Lower bounds from smaller clusters, for an exciton on a neutral double donor with hole mass 1 and electron mass 2

Five point charges move in continuous three-dimensional space, with H = Σ pᵢ²/2mᵢ + Σᵢ<ⱼ qᵢqⱼ/rᵢⱼ and ħ = 1. Particles 1 to 5 have charges +2, −1, −1, −1, +1 and masses ∞, 2, 2, 2, 1. E is the bottom of the spectrum. No exclusion principle is imposed, as if identical particles were bosons or all had different internal states. Labels such as 12 name groups of particles. Bound E by splitting H.

Bounds are rounded outwards (lower ones down, upper ones up). Gaps, and percentages of them, come from the printed numbers.

If H is split into pieces, E is at least the sum of their ground energies. An attraction −g/r with kinetic energy νk²/2, where the momentum k is conjugate to the separation, has the ground energy −g²/(2ν). An isolated pair has ν = 1/mᵢ + 1/mⱼ:
attracting pairs | g | ν | energy alone
12, 13, 14 | 2 | 0.5 | −4
25, 35, 45 | 1 | 1.5 | −1/3

Drop the repulsions (15, 23, 24, 34) and divide each particle's kinetic energy equally among its attractions. Rounded down, the pairs get ν₁₂ = ν₁₃ = ν₁₄ = 0.25; ν₂₅ = ν₃₅ = ν₄₅ = 7/12, so E ≥ −½[3 × 4/0.25 + 3 × 1/(7/12)] ≥ −26.572. Better, particle 2 gives all to 12; 3 gives all to 13; 4 gives all to 14; 5 gives 1/3 to 25, 1/3 to 35 and 1/3 to 45. Then ν₁₂ = ν₁₃ = ν₁₄ = 0.5; ν₂₅ = ν₃₅ = ν₄₅ = 1/3, and E ≥ −½[3 × 4/0.5 + 3 × 1/(1/3)] = −16.500.

Any combination Σcₙpₙ with cⱼ − cᵢ = 1 (and c₁ = 0) is conjugate to the separation of i and j. A semidefinite program picks
k₁₂ = p₂ + 0.005p₃ + 0.005p₄ + 0.122p₅, ν₁₂ = 0.479
k₁₃ = 0.005p₂ + p₃ + 0.005p₄ + 0.122p₅, ν₁₃ = 0.479
k₁₄ = 0.005p₂ + 0.005p₃ + p₄ + 0.122p₅, ν₁₄ = 0.479
k₂₅ = −0.197p₂ + 0.026p₃ + 0.026p₄ + 0.803p₅, ν₂₅ = 0.505
k₃₅ = 0.026p₂ − 0.197p₃ + 0.026p₄ + 0.803p₅, ν₃₅ = 0.505
k₄₅ = 0.026p₂ + 0.026p₃ − 0.197p₄ + 0.803p₅, ν₄₅ = 0.505
To three decimals, Σνk² is 0.499p₂² + 0.499p₃² + 0.499p₄² + 0.998p₅², and twice the kinetic energy is 0.5p₂² + 0.5p₃² + 0.5p₄² + p₅². Unrounded, the latter minus the former is positive semidefinite. So E ≥ −½[3 × 4/0.479 + 3 × 1/0.505] ≥ −15.497.

A triple can also keep part of a repulsion. Each takes a positive part of the kinetic form, which fixes its three ν (rounded here, with their shares of the isolated values; the rest of each is spent in triples that lack that pair). Its energy is at least inf (hφ)/φ for its Hamiltonian h and any φ > 0 (Barta). Here log φ is a polynomial of 255 terms in compactified distances, and Bernstein expansions verify the infimum. With optimized shares:
123 (and likewise 124, 134): potential −0.84/r₁₂ − 0.84/r₁₃ + 0.92/r₂₃, with ν₁₂ = 0.2005 (40%), ν₁₃ = 0.2005 (40%), ν₂₃ = 0.3806 (38%). Its pair 12 alone would have −1.760, and the triple is above −1.7782.
125 (and likewise 135, 145): potential −0.32/r₁₂ − 0.78/r₂₅ + (2/3)/r₁₅, with ν₁₂ = 0.09803 (20%), ν₂₅ = 0.53050 (35%), ν₁₅ = 0.18245 (18%). Its pair 25 alone would have −0.5734, and the triple is above −0.5857.
235 (and likewise 245, 345): potential −0.11/r₂₅ − 0.11/r₃₅ + 0.08/r₂₃, with ν₂₅ = 0.1278 (8.5%), ν₃₅ = 0.1278 (8.5%), ν₂₃ < 0.0001. Its pair 25 alone would have −0.0473, and the triple is above −0.0724.
So E ≥ −3 × 1.7782 − 3 × 0.5857 − 3 × 0.0724 ≥ −7.309.

From above, 300 correlated Gaussians give E ≤ −6.471, in ball arithmetic. Relative to that energy:
pieces | E ≥ | gap | seconds
pairs, equal shares | −26.572 | 311% | –
pairs, tuned shares | −16.500 | 155% | –
pairs, mixed momenta | −15.497 | 139% | 0.03
triples | −7.309 | 13% | 75
Thus −7.309 ≤ E ≤ −6.471, from the row for triples. Triples close 91% of the gap that pairs leave.

The rest is uncertified. The triples' own trial energies add up to −7.213, so up to about 11% of their gap comes from bounding them, and the rest from the splitting. With the repulsions dropped, the best triples would give about −15.2. In the Gaussian state the repulsion is 1.27 (15) and 4.32 (23, 24, 34), or 62% of the pairs' gap of 9.026. Each triple's mean in that state exceeds its bound. The last column is the loss, relative to |E|, of the best splitting without that triple and its copies.
triple | mean | excess, over all copies | loss without it
123 (×3) | −1.6611 | 0.3513 | 76%
125 (×3) | −0.5021 | 0.2508 | 30%
235 (×3) | 0.0061 | 0.2355 | 3.0%

The relaxations' optimal ⟨1/r⟩, beside the Gaussian state's:
pairs | coupling | pairs' optimum | triples' optimum | Gaussians
12, 13, 14 | −2 | 4.18 | 2.4 | 2.77
15 | +2 | dropped | 0.47 | 0.636
23, 24, 34 | +1 | dropped | 0.61 | 1.44
25, 35, 45 | −1 | 1.98 | 0.87 | 0.646